Sturmian bounds for H₉⁸⁺ as a piece of the square lattice

Nuclei 1–9, each of charge 1, are fixed in the xy plane at (0,0), (0,1), (1,1), (2,1), (2,2), (2,3), (3,3), (4,3) and (4,4), in units of 0.6. An electron in ℝ³, at distances r₁, …, r₉ from them, has H = −½Δ − 1/r₁ − … − 1/r₉ in atomic units. We enclose its ground energy E.

Bounds are rounded outwards (lower ones down, upper ones up), and the ratios Mv/v up for E's lower bound and down for its upper one. Gaps and percentages of −E come from the printed bounds.

The point group C₂h makes the sites within {1,9}, {2,8}, {3,7} and {4,6} equivalent. The table gives the distances Rᵢⱼ, the potential of the other charges Zⱼ, and ⟨H⟩ (rounded up) in each nucleus's own 1s orbital. Distances, overlaps and matrices are shown rounded, but used unrounded.
site | to 1,9 | to 2,8 | to 3,7 | to 4,6 | to 5 | Σ Zⱼ/Rᵢⱼ | 1s energy
1 | 3.39 | 0.6, 3 | 0.849, 2.55 | 1.34, 2.16 | 1.70 | 5.66 | −4.75
2 | 0.6, 3 | 2.68 | 0.6, 2.16 | 1.2, 1.70 | 1.34 | 6.67 | −5.19
3 | 0.849, 2.55 | 0.6, 2.16 | 1.70 | 0.6, 1.34 | 0.849 | 7.88 | −5.77
4 | 1.34, 2.16 | 1.2, 1.70 | 0.6, 1.34 | 1.2 | 0.6 | 7.54 | −5.79
5 | 1.70 (×2) | 1.34 (×2) | 0.849 (×2) | 0.6 (×2) | – | 8.36 | −6.10
Site 5 gives E ≤ −6.10, and merging all 9 units of charge gives E ≥ −40.5.

In the inner product of −½Δ + k²/2, k/rᵢ = Σₙ Pᵢₙ/n, where Pᵢₙ projects on the n² Sturmians of shell n about site i (hydrogen orbitals, all with exponent k). So H ≥ −k²/2 exactly when K = Σ ZᵢPᵢₙ/n is at most k (Birman–Schwinger). Past shell N, replacing 1/n by 1/(N+1) raises K and gives a lower bound on E, while replacing it by 0 gives an upper bound. As Σₙ Pᵢₙ = 1, either leaves a finite matrix.

For N = 1, K ≤ 4.5 + ½Σ ZᵢPᵢ₁, and that sum's nonzero eigenvalues are those of Mᵢⱼ = S(Rᵢⱼ)Zⱼ, with the overlap S(R) = (1+kR)e^(−kR). For a positive v, the top one lies between the least and greatest (Mv)ᵢ/vᵢ (Collatz–Wielandt). At k = 5.3, S(0.6) = 0.174, S(0.849) = 0.061, S(1.2) = 0.013, S(1.34) = 0.0066, S(1.70) = 0.0012 and the rest are under 0.0005. Here are M, with its columns summed over equivalent sites, and a v:
M | 1,9 | 2,8 | 3,7 | 4,6 | 5 | v | Mv/v
1 | 1.000 | 0.174 | 0.061 | 0.007 | 0.001 | 1 | 1.244
2 | 0.174 | 1.000 | 0.174 | 0.014 | 0.007 | 1 | 1.369
3 | 0.061 | 0.174 | 1.001 | 0.180 | 0.061 | 1 | 1.479
4 | 0.007 | 0.014 | 0.180 | 1.013 | 0.174 | 1 | 1.388
5 | 0.002 | 0.013 | 0.122 | 0.348 | 1 | 1 | 1.486
So K ≤ 4.5 + 1.486/2 ≤ 5.3, and E ≥ −14.045.
For the upper bound, K ≥ Σ ZᵢPᵢ₁. At k = 2.65, S(0.6) = 0.528, S(0.849) = 0.343, S(1.2) = 0.174, S(1.34) = 0.130, S(1.70) = 0.061, S(2.16) = 0.022, S(2.55) = 0.0091, S(2.68) = 0.0066, S(3) = 0.0032 and S(3.39) = 0.0012. Here are M, with its columns summed over equivalent sites, and a v:
M | 1,9 | 2,8 | 3,7 | 4,6 | 5 | v | Mv/v
1 | 1.001 | 0.531 | 0.352 | 0.152 | 0.061 | 3 | 2.860
2 | 0.531 | 1.007 | 0.550 | 0.235 | 0.130 | 4 | 2.810
3 | 0.352 | 0.550 | 1.061 | 0.658 | 0.343 | 6 | 2.662
4 | 0.152 | 0.235 | 0.658 | 1.174 | 0.528 | 6 | 2.681
5 | 0.122 | 0.260 | 0.686 | 1.056 | 1 | 7 | 2.694
So K reaches 2.662 ≥ 2.65, and E ≤ −3.51125.

More shells, with k tuned, give these bounds in interval arithmetic. Only functions invariant under C₂h are needed, as the ground state is positive.
N | functions | tail 9/(N+1) | lower | upper | gap/(−E) | time
1 | 5 | 9/2 | −13.6 | −3.5 | 127% | 50 ms
2 | 18 | 3 | −9.37 | −5.35 | 51% | 30 ms
3 | 46 | 9/4 | −8.38 | −6.56 | 23% | 50 ms
4 | 90 | 9/5 | −8.09 | −7.28 | 10% | 50 ms
6 | 252 | 9/7 | −7.97 | −7.82 | 1.9% | 0.1 s
8 | 540 | 1 | −7.946 | −7.906 | 0.50% | 0.6 s
12 | 1638 | 9/13 | −7.9386 | −7.9304 | 0.10% | 4.1 s
From N = 8 to 12 the gap falls like N^−3.9. The upper bound passes site 5's −6.10 by N = 3. An uncertified Ritz calculation in 387 Gaussians gives −7.9356.

A cut only misprices the weight beyond it. Here, uncertified, are the N = 12 trial state's weights ⟨Pᵢₙ⟩ in percent, the Gaussians' ⟨1/rᵢ⟩ = −∂E/∂Zᵢ, and the same derivative of the N = 2 lower bound.
site | n=1 | 2 | 3 | 4 | 5 | 6 | n>6 | ⟨1/rᵢ⟩ | at N=2
1 | 1.8 | 8.0 | 18.1 | 24.4 | 21.6 | 13.3 | 12.8 | 0.654 | 1.22
2 | 5.3 | 15.6 | 25.7 | 25.7 | 15.6 | 6.5 | 5.6 | 0.829 | 1.36
3 | 21.2 | 29.4 | 25.9 | 14.0 | 5.7 | 1.9 | 1.9 | 1.25 | 1.72
4 | 25.7 | 38.7 | 22.7 | 8.9 | 2.3 | 0.8 | 0.9 | 1.40 | 1.74
5 | 46.1 | 36.7 | 13.8 | 1.9 | 1.0 | 0.1 | 0.4 | 1.75 | 2.04
So ⟨−½Δ⟩ ≈ −7.936 + 2×0.654 + 2×0.829 + 2×1.25 + 2×1.40 + 1.75 ≈ 2.1. Cutting only some sites from 8 shells to 2 drops the lower bound from −7.946 to −8.485 for {1,9} (6.8% of −E), −8.300 for {2,8} (4.5%), −8.096 for {3,7} (1.9%), −8.029 for {4,6} (1.0%) and −7.959 for {5} (0.16%).

Changing the charge of {1,9}, at N = 8:
charge | E
0.25 | [−6.981, −6.959]
0.5 | [−7.299, −7.272]
0.75 | [−7.620, −7.587]
1 | [−7.946, −7.906]
1.25 | [−8.278, −8.229]
1.5 | [−8.618, −8.557]
E is concave in it, with slope −2⟨1/r₁⟩. So the chords from 1 to 0.25 and 1.5 prove 0.61 ≤ ⟨1/r₁⟩ ≤ 0.712.